Pairing of 18 active neutrons in the orbits above ¹³²Sn: quasi-spin bounds

Above a frozen core, the model keeps six levels (f7/2, p3/2, p1/2, h9/2, f5/2, i13/2) at ε = 0, 0.9, 1.4, 1.6, 2, 2.7 MeV, with room for Ω = 4, 2, 1, 5, 3, 7 time-reversed pairs. All 18 neutrons are paired (seniority 0). With p_j pairs in level j, and S₊ = Σ S_j₊ creating a pair in any state,
H = 1.8 p₂ + 2.8 p₃ + 3.2 p₄ + 4 p₅ + 5.4 p₆ − G S₊S₋, G = 0.3 MeV.
Bound the lowest energy E in this sector.

Bounds are rounded outwards (lower ones down, upper ones up), and the terms that go into them to the safe side. Gaps come from the printed numbers, unless stated otherwise.

The levels are quasi-spins 2, 1, 1/2, 5/2, 3/2, 7/2, with S_j₊S_j₋ = p_j(Ω_j − p_j + 1). The Fermi sea p = (4, 2, 1, 2, 0, 0) gives E ≤ 12.8 − 0.3·(4·1 + 2·1 + 1·1 + 2·4) = 8.3. The total quasi-spin is ≤ 11, so its Casimir gives S₊S₋ ≤ 9·14 = 126 and E ≥ 12.8 − 0.3·126 = −25. The state φ that attains 126 fills each level to 9/22, and has energy (9/22)·72.2 − 37.8 ≤ −8.26.

Cauchy–Schwarz. With weights w = 0.19, 0.11, 0.08, 0.22, 0.13, 0.27 of sum 1, S₊S₋ ≤ Σ S_j₊S_j₋/w_j, so H ≥ Σ f_j(p_j) with convex f_j:
f₁ = −(0.3/0.19) p(5 − p), increments −6.32, −3.16, 0, 3.16
f₂ = 1.8 p − (0.3/0.11) p(3 − p), increments −3.65, 1.80
f₃ = 2.8 p − (0.3/0.08) p(2 − p), increments −0.95
f₄ = 3.2 p − (0.3/0.22) p(6 − p), increments −3.62, −0.89, 1.84, 4.56, 7.29
f₅ = 4 p − (0.3/0.13) p(4 − p), increments −2.92, 1.69, 6.31
f₆ = 5.4 p − (0.3/0.27) p(8 − p), increments −2.38, −0.16, 2.07, 4.29, 6.51, 8.73, 10.96
The 9 smallest increments end at −0.16 (next: 0) and give p = (2, 1, 1, 2, 1, 2), so E ≥ −9.474 − 3.655 − 0.95 − 4.51 − 2.924 − 2.534 ≥ −24.05.

Schur complement. The state φ draws 9 of 22 places without replacement, so its energy variance is (9·13/21)·[317.64/22 − (72.2/22)²] ≤ 20.436. Orthogonal to φ the quasi-spin is ≤ 10, so S₊S₋ ≤ 8·13 and H ≥ 12.8 − 0.3·104 = −18.4. With φ's energy rounded down, the lower root of (−8.264 − E)(−18.4 − E) = 20.436 gives E ≥ −20.13.

Two-level pieces. Write H as a sum of five pieces, each with one step of the spectrum and a share of G, so that E is at least the sum of their minima. With q pairs above level k, a piece is tridiagonal in q, for two quasi-spins that Perron–Frobenius makes maximal.
k | piece | quasi-spins | q | lowest ≥
1 | 1.8 q − 0.09 S₊S₋ | 2, 9 | 5 to 9 | 0.537
2 | 1 q − 0.06 S₊S₋ | 3, 8 | 3 to 9 | −1.882
3 | 0.4 q − 0.024 S₊S₋ | 7/2, 15/2 | 2 to 9 | −0.949
4 | 0.8 q − 0.051 S₊S₋ | 6, 5 | 0 to 9 | −3.926
5 | 1.4 q − 0.075 S₊S₋ | 15/2, 7/2 | 0 to 7 | −6.740
Piece 1 has diagonal (2.34, 3.24, 4.5, 6.12, 8.1) and off-diagonal −0.09·(√312, √504, √528, √360). Shifted by −0.537, its pivots are 1.80, 1.30, 0.826, 0.405, 0.36 > 0.
Piece 2 has diagonal (0.12, 0.28, 0.68, 1.32, 2.2, 3.32, 4.68) and off-diagonal −0.06·(√312, √600, √792, √840, √720, √432). Shifted by 1.882, its pivots are 2.00, 1.60, 1.21, 0.851, 0.529, 0.302, 1.4 > 0.
Piece 3 has diagonal (−0.04, −0.024, 0.088, 0.296, 0.6, 1, 1.496, 2.088) and off-diagonal −0.024·(√273, 24, √825, √960, √945, √768, 21). Shifted by 0.949, its pivots are 0.909, 0.752, 0.596, 0.447, 0.313, 0.211, 0.347, 2.3 > 0.
Summing all five, E ≥ −12.96.

Barta. No off-diagonal element of H is positive, so E is at least the least local energy Hψ/ψ of any ψ > 0. With the amplitude Π x_j^p_j on each placement of the 9 pairs, Hψ/ψ = Σ 2ε_j p_j − G[9 + (Σ p_j/x_j)(Σ (Ω_j − p_j) x_j)]. For x = 1, 0.771, 0.643, 0.597, 0.535, 0.455, the five lowest of the 545 fillings p and the highest are
(4, 2, 1, 2, 0, 0): 12.8 − 0.3·(9 + 11.5·6.581) ≥ −12.61
(4, 2, 0, 3, 0, 0): 13.2 − 0.3·(9 + 11.62·6.627) ≥ −12.61
(4, 0, 0, 5, 0, 0): 16 − 0.3·(9 + 12.376·6.975) ≥ −12.60
(0, 0, 1, 5, 3, 0): 30.8 − 0.3·(9 + 15.5379·8.727) ≥ −12.58
(4, 1, 0, 4, 0, 0): 14.6 − 0.3·(9 + 11.998·6.801) ≥ −12.58
(2, 2, 0, 0, 0, 5): 30.6 − 0.3·(9 + 15.5831·8.143) ≥ −10.17
So E ≥ −12.61.

The projected BCS state (S₁₊ + 0.75 S₂₊ + 0.64 S₃₊ + 0.6 S₄₊ + 0.53 S₅₊ + 0.43 S₆₊)⁹|0⟩/9! has a squared norm of about 120, the t⁹ coefficient of (1 + t)⁴ (1 + 0.5625 t)² (1 + 0.4096 t) (1 + 0.36 t)⁵ (1 + 0.2809 t)³ (1 + 0.1849 t)⁷. It has ⟨p⟩ ≈ 2.67, 1.05, 0.439, 2.03, 1.04, 1.78 and, from unrounded values, Σ 2ε_j⟨p_j⟩ ≤ 23.3608 and ⟨S₊S₋⟩ ≥ 115.76341, so E ≤ 23.3608 − 0.3·115.76341 ≤ −11.3682. Barta's least and greatest local energies Hψ/ψ for a converged ψ > 0 (545 components, 30 ms) give −11.3712 ≤ E ≤ −11.3711, with ⟨p⟩ ≈ 2.66, 1.05, 0.439, 2.03, 1.03, 1.79. That upper bound is a gain of 19.6711 MeV on the sea, of which this projected state misses 0.015%.

The column G = 0.3 gives the gap from each lower bound above to −11.3711, as a share of that gain. The other two use their own gains, and retuned, unrounded bounds.
method | G = 0.075 | G = 0.3 | G = 1.2 | time
Casimir | 561% | 69% | 14% | <1 ms
Cauchy–Schwarz | 237% | 64% | 44% | 50 ms
Schur | 529% | 45% | 0.86% | <1 ms
two-level pieces | 153% | 8.1% | 0.36% | 90 ms
Barta | 84% | 6.3% | 0.30% | 50 ms